A moment bootstrap for the extended Hubbard model on a chain with 8-rings and four sites per cell at n = 5/8

Spin-½ electrons move on an infinite one-dimensional lattice with sites A, B, C and D in each cell. Each cell's bonds, with the far end's cell offset in brackets, are of three types:
  α: A–D, B–C
  β: B–D
  γ: A–A(1), C–C(1)
Coordination numbers are 3 for A and C, and 2 for B and D.

  H = Σ_bonds [−t T_ij + V n_i n_j] + Σ_sites U d_i,

with T_ij = Σ_σ (c†_iσ c_jσ + h.c.), n_i = n_i↑ + n_i↓ and d_i = n_i↑ n_i↓. Here t = 1, V = 0.5 and U = 12. There are n = 5/8 electrons per site, or 5/2 per cell, and e is the ground-state energy per site. Which families of operators raise the lower bound on e most?

Bounds on e are rounded outwards (lower ones down, upper ones up). Gaps and percentages come from the rounded bounds.

For any operators O_a, the matrix ⟨O_a† O_b⟩ is positive semidefinite. The expectation values (moments) of a ground state averaged over the symmetries of H obey this. So the least energy of all symmetric moments that do, and that have the given density, is a lower bound, which a sum of squares certifies. Sites are named by position, so B1 is site B of cell 1. The equations of motion
  [c↑(A1), H] = −[c↑(A0) + c↑(D1) + c↑(A2)] + 12 n↓(A1) c↑(A1) + 0.5 [n(A0) + n(D1) + n(A2)] c↑(A1),
  [c↑(B0), H] = 12 n↓(B0) c↑(B0) − [c↑(C0) + c↑(D0)] + 0.5 [n(C0) + n(D0)] c↑(B0)
suggest which O to try.

Positive density matrices on single bonds, kept throughout, give e ≥ −1.0353. At that optimum the amplitudes g = ⟨c†_i↑ c_j↑⟩ around site A have Σg² = 0.2688² + 2 × 0.2759² ≈ 0.224, above Pauli's limit ⟨n↑⟩(1 − ⟨n↑⟩) = 0.296 × 0.704 ≈ 0.208. Operators are taken from windows: those of radius 0 to 4, counted in bonds, around the site A0 hold 1, 4, 9, 16 and 24 sites. Taking as O every c_i and c†_i in the largest window gives −0.9583. That optimum has Σg² = 0.236² + 2 × 0.229² ≈ 0.161. The site is empty, spin up, spin down or doubly occupied with probabilities 0.3594, 0.3179, 0.3179 and 0.0048, for which Cauchy–Schwarz allows 0.3179(√0.3594 + √0.0048)² ≈ 0.142, so no state has these moments. Adding b_iσ = (2n_i,−σ − 1)c_iσ gives −0.8124. With windows of radius 0, 1, 2, 3 and 4 this bound is −1.0353, −0.8985, −0.8378, −0.8155 and −0.8124.

Upper bounds come from trial states. Uncorrelated sites, filled at random so as to minimize just the on-site terms, have energy 125/512. A Hartree–Fock state (local spins up to 0.33, a net spin of 0.31 per site) gives e ≤ −0.4597. Matrix-product states of bond dimension 16, 40 and 100 give e ≤ −0.5346, −0.5608 and −0.5698. A gap is the distance from a lower bound to −0.5698, relative to the energy 125/512 + 0.5698 ≈ 0.8139 gained over the uncorrelated sites.

Each round now tries every remaining family and keeps the best. One-site operators fill the window of radius 3, and the others that of radius 2, which has 8 bonds. Here a pair i, j is a bond; a triple i, j, k is any three connected sites; l is two bonds from i; ñ_i = n_i − 1; S is the spin. Adjoints and all spin components are included. The 3-site ρ is the density matrix of the sites A0 B0 D0, A0 D0 A1 and A0 A1 A2. A ground state also has ⟨[H, O]⟩ = 0, which is tried for number-conserving O of low degree whose equation needs no new moments. Trials above a size limit were skipped. Each entry is the rise of the rounded lower bound, in percent of the distance 0.2426 from −0.8124 to the upper bound, and 0 stands for anything under 0.05.
family | new moments at first | round 1 | round 2 | round 3 | round 4 | round 5 | round 6
{n_i, n_i², S_i, c†_i c_j} | 252 | 13.6 | 5.5 | 0.2 | 0.2 | 0 | not tried
{c_i c_i, c_i c_j} | 81 | 0 | 0 | 0 | 0 | 0 | not tried
ñ_i c_j | 208 | 30.8 | 19.7 | kept | kept | kept | kept
S_i c_j | 240 | 35.8 | kept | kept | kept | kept | kept
c†_i c_j c_j | 206 | 0.6 | 1.4 | 1.9 | 1.9 | kept | kept
{c†_i b_j, b†_i b_j} | 317 | 7.0 | 0 | 0 | 0.1 | 0 | not tried
c†_i c_j c_k | 1166 | 5.4 | not tried | not tried | not tried | not tried | not tried
ñ_i ñ_j c_k | 700 | 0 | 0 | 0.4 | 0.7 | not tried | not tried
c†_i c_l | 76 | 0 | 0 | 0 | 0 | 0 | not tried
c_i c_l | 43 | 0 | 0 | 0 | 0 | 0 | not tried
ñ_i c_l | 299 | 0 | 0.2 | 2.3 | 1.6 | 1.5 | kept
S_i c_l | 342 | 1.5 | 1.7 | 1.6 | 1.9 | not tried | not tried
3-site ρ | 195 | 20.6 | 12.2 | 3.9 | kept | kept | kept
⟨[H, O]⟩ = 0 | 0 | no equations | no equations | 0.1 | 0.3 | 0.2 | 0.3
Once ñ_i c_j is in, the gain from ñ_i c_l grows from 0.2% to 2.3%. Once S_i c_j is in, the gain from c†_i c_j c_j grows from 0.6% to 1.4%.

In the ladder each row adds to those above it. The last columns are some uncertified means at one optimum. Sums and limits use their unrounded values.
added | moments | largest matrix | seconds for this solve alone | lower bound | gap | d_i on A and C | T_ij on α | T_ij on β | T_ij on γ | S_i·S_j on γ | Σg² | its Cauchy–Schwarz limit
bonds only | 30 | 4 | <0.1 | −1.0353 | 57% | 0.017 | 1.075 | 1.039 | 1.104 | −0.113 | 0.224 | 0.171
c_i | 68 | 24 | <0.1 | −0.9583 | 48% | 0.005 | 0.943 | 0.969 | 0.917 | −0.211 | 0.161 | 0.142
b_i | 158 | 48 | <0.1 | −0.8124 | 30% | 0.003 | 0.838 | 0.879 | 0.738 | −0.164 | 0.112 | 0.139
S_i c_j | 398 | 64 | 0.2 | −0.7256 | 19% | 0.008 | 0.802 | 0.845 | 0.677 | −0.097 | 0.097 | 0.157
ñ_i c_j | 664 | 80 | 0.4 | −0.6777 | 13% | 0.008 | 0.793 | 0.839 | 0.662 | −0.106 | 0.094 | 0.155
3-site ρ | 793 | 80 | 0.9 | −0.6683 | 12% | 0.009 | 0.796 | 0.816 | 0.672 | −0.108 | 0.096 | 0.156
c†_i c_j c_j | 1081 | 96 | 2 | −0.6636 | 12% | 0.009 | 0.788 | 0.814 | 0.668 | −0.106 | 0.095 | 0.156
ñ_i c_l | 1575 | 116 | 3 | −0.6599 | 11% | 0.009 | 0.781 | 0.816 | 0.674 | −0.103 | 0.095 | 0.156
⟨[H, O]⟩ = 0 | 1575 | 116 | 3 | −0.6592 | 11% | 0.009 | 0.785 | 0.824 | 0.675 | −0.101 | 0.095 | 0.157

From the bound −0.6592 after round 6, leaving out S_i c_j costs 0.0268; c_i costs 0.0253; ñ_i c_j costs 0.0241; b_i costs 0.0207; 3-site ρ costs 0.0074; c†_i c_j c_j costs 0.0046; ñ_i c_l costs 0.0038; ⟨[H, O]⟩ = 0 costs 0.0007.

The gap 0.0894 of the best bound splits among the terms of H by the difference of their uncertified means:
term | coefficient per site | mean in the bound | in the best trial state | part of the gap
d_i on A and C | 6 | 0.0093 | 0.0077 | −0.010
d_i on B and D | 6 | 0.0066 | 0.0094 | 0.017
T_ij on α bonds | −0.5 | 0.7851 | 0.7375 | 0.024
n_i n_j on α bonds | 0.25 | 0.2852 | 0.3002 | 0.004
T_ij on β bonds | −0.25 | 0.8244 | 0.8205 | 0.001
n_i n_j on β bonds | 0.125 | 0.2965 | 0.3719 | 0.009
T_ij on γ bonds | −0.5 | 0.6746 | 0.5766 | 0.049
n_i n_j on γ bonds | 0.25 | 0.2935 | 0.2725 | −0.005

Result: −0.6592 ≤ e ≤ −0.5698, a gap of 11%. The best mean-field energy found, −0.4597, is too high by 0.1101 to 0.1995.